Ground-state energy in 5 dimensions of jellium with the Riesz repulsion 1/r⁴

Identical classical particles lie in 5 dimensions at mean density 1, with the pair energy v(r) = 1/r⁴. A uniform neutralizing background removes the k = 0 Fourier component. Bound e₀, the infimum of the energy per particle e over all periodic configurations, with any cell and any number of particles in it.

Bounds are rounded outwards (lower ones down, upper ones up). Gaps come from the printed bounds, and shares of the slack are rounded so that they add up.

The potential is a mixture of Gaussians, v = ∫ exp(−τr²) dμ with dμ = τ dτ. Each is positive and has a positive transform, so it contributes at least the larger of 0 and [(π/τ)^(5/2) − 1]/2, before the background is subtracted. So split v at τ = π into the narrow part s = Γ(2, πr²)/(Γ(2) r⁴) and the wide part w, with ŵ(k) = ∫₀^π (π/τ)^(5/2) exp(−π²k²/τ) dμ. Poisson summation gives
e = b + ½ Σ n s(r) + ½ Σ m ŵ(k),
where n is the mean number of partners at distance r, m ≥ 0 is the Bragg intensity at |k| > 0 (1 for each reciprocal vector of a lattice), and transforms use exp(−2πik·x). Both sums are nonnegative, as in Onsager's argument, so e₀ ≥ b = [−ŝ(0) − w(0)]/2 ≈ (−19.73921 − 4.9348)/2, which rounds down to −12.33701.

The lowest six of 8 crystals, with both sums taken over all shells and their tails bounded:
crystal | first two r (n) | ½ Σ n s | first two k (m) | ½ Σ m ŵ | e, at most
D₅ | 1.231 (40), 1.741 (90) | 0.432709 | 1.149 (10), 1.284 (32) | 0.335104 | −11.5691
D₅* | 1.149 (10), 1.284 (32) | 0.44521 | 1.231 (40), 1.741 (90) | 0.32854 | −11.5632
A₅⁺³ | 1.202 (30), 1.473 (30) | 0.45145 | 1.176 (20), 1.358 (30) | 0.34225 | −11.5433
A₅⁺² | 1.176 (20), 1.358 (30) | 0.45525 | 1.202 (30), 1.473 (30) | 0.34033 | −11.5414
A₅ | 1.182 (30), 1.672 (90) | 0.52165 | 1.092 (12), 1.381 (30) | 0.41164 | −11.4037
A₅* | 1.092 (12), 1.381 (30) | 0.5669 | 1.182 (30), 1.672 (90) | 0.3885 | −11.3816

The sums can't both be small. For any radial Schwartz function g, Σ n g(r) − Σ m ĝ(k) = ĝ(0) − g(0), so g ≤ s and ĝ ≥ −ŵ give Cohn and Kumar's bound e₀ ≥ b + [ĝ(0) − g(0)]/2. One shell, the same in r and k, satisfies this identity for every cubic in x = πr² times e⁻ˣ if 8x² − 54x + 63 = 0 and n = m = eˣ/((4/5)x − 1). The larger root is x = 5.250, so r = 1.2927 and n = 59.552. A cubic can thus gain at most (59.552/2)(0.011744 + 0.0091140), which rounds up to 0.622. With x = πr² and y = πk², the transform takes x, x², x³ times e⁻ˣ to 2.5 − y, 8.75 − 7y + y², 39.375 − 47.25y + 13.5y² − y³ times e⁻ʸ. So
g = (−0.238 + 0.161x + 0.312x² − 0.0482x³) e⁻ˣ has
ĝ = (0.996625 − 0.06755y − 0.3387y² + 0.0482y³) e⁻ʸ.
Interval arithmetic proves both inequalities for this pair, which gains 0.6173125: e₀ ≥ −11.72.

Optimized polynomials, verified in the same way. Gaps are relative to the correlation energy, 11.57, by which the upper bound undercuts the 0 of uncorrelated particles. The shells (uncertified) are the first with a weight over 0.001 in the relaxed optimum, the cheapest n, m ≥ 0 that obey Poisson's formula to that degree. No configuration need have them.
degree | r (n) | k (m) | lower bound | gap | seconds
3 | 1.293 (59.6) | 1.293 (59.6) | −11.716 | 1.3% | 0.06
7 | 1.265 (49.9), 1.967 (270) | 1.265 (49.9), 1.967 (270) | −11.6567 | 0.76% | 0.09
11 | 1.262 (48.9), 1.929 (217) | 1.262 (48.9), 1.929 (217) | −11.6501 | 0.70% | 0.1
19 | 1.261 (48.6), 1.915 (199) | 1.261 (48.6), 1.915 (199) | −11.6482 | 0.68% | 0.07
31 | 1.261 (48.6), 1.915 (198) | 1.261 (48.6), 1.915 (198) | −11.6481 | 0.68% | 0.2
So −11.6481 ≤ e₀ ≤ −11.5691.

On the D₅ crystal, the slack n (s − g)/2 or m (ŵ + ĝ)/2 of the last g is shared as 7.8% at r = 1.231, 17.7% at r = 1.741, 2.9% at r = 2.132, 38.9% at k = 1.149, 2.2% at k = 1.284, 27.2% at k = 1.625 and 3.3% farther out.

With the g of degree 31, Σ n (s − g) is at most twice the gap of 0.0790 in any configuration at least as good as the best crystal here. For r ≤ 1, s − g ≥ 0.089, so a particle averages at most 1.8 partners there, where an ideal gas has 5.3.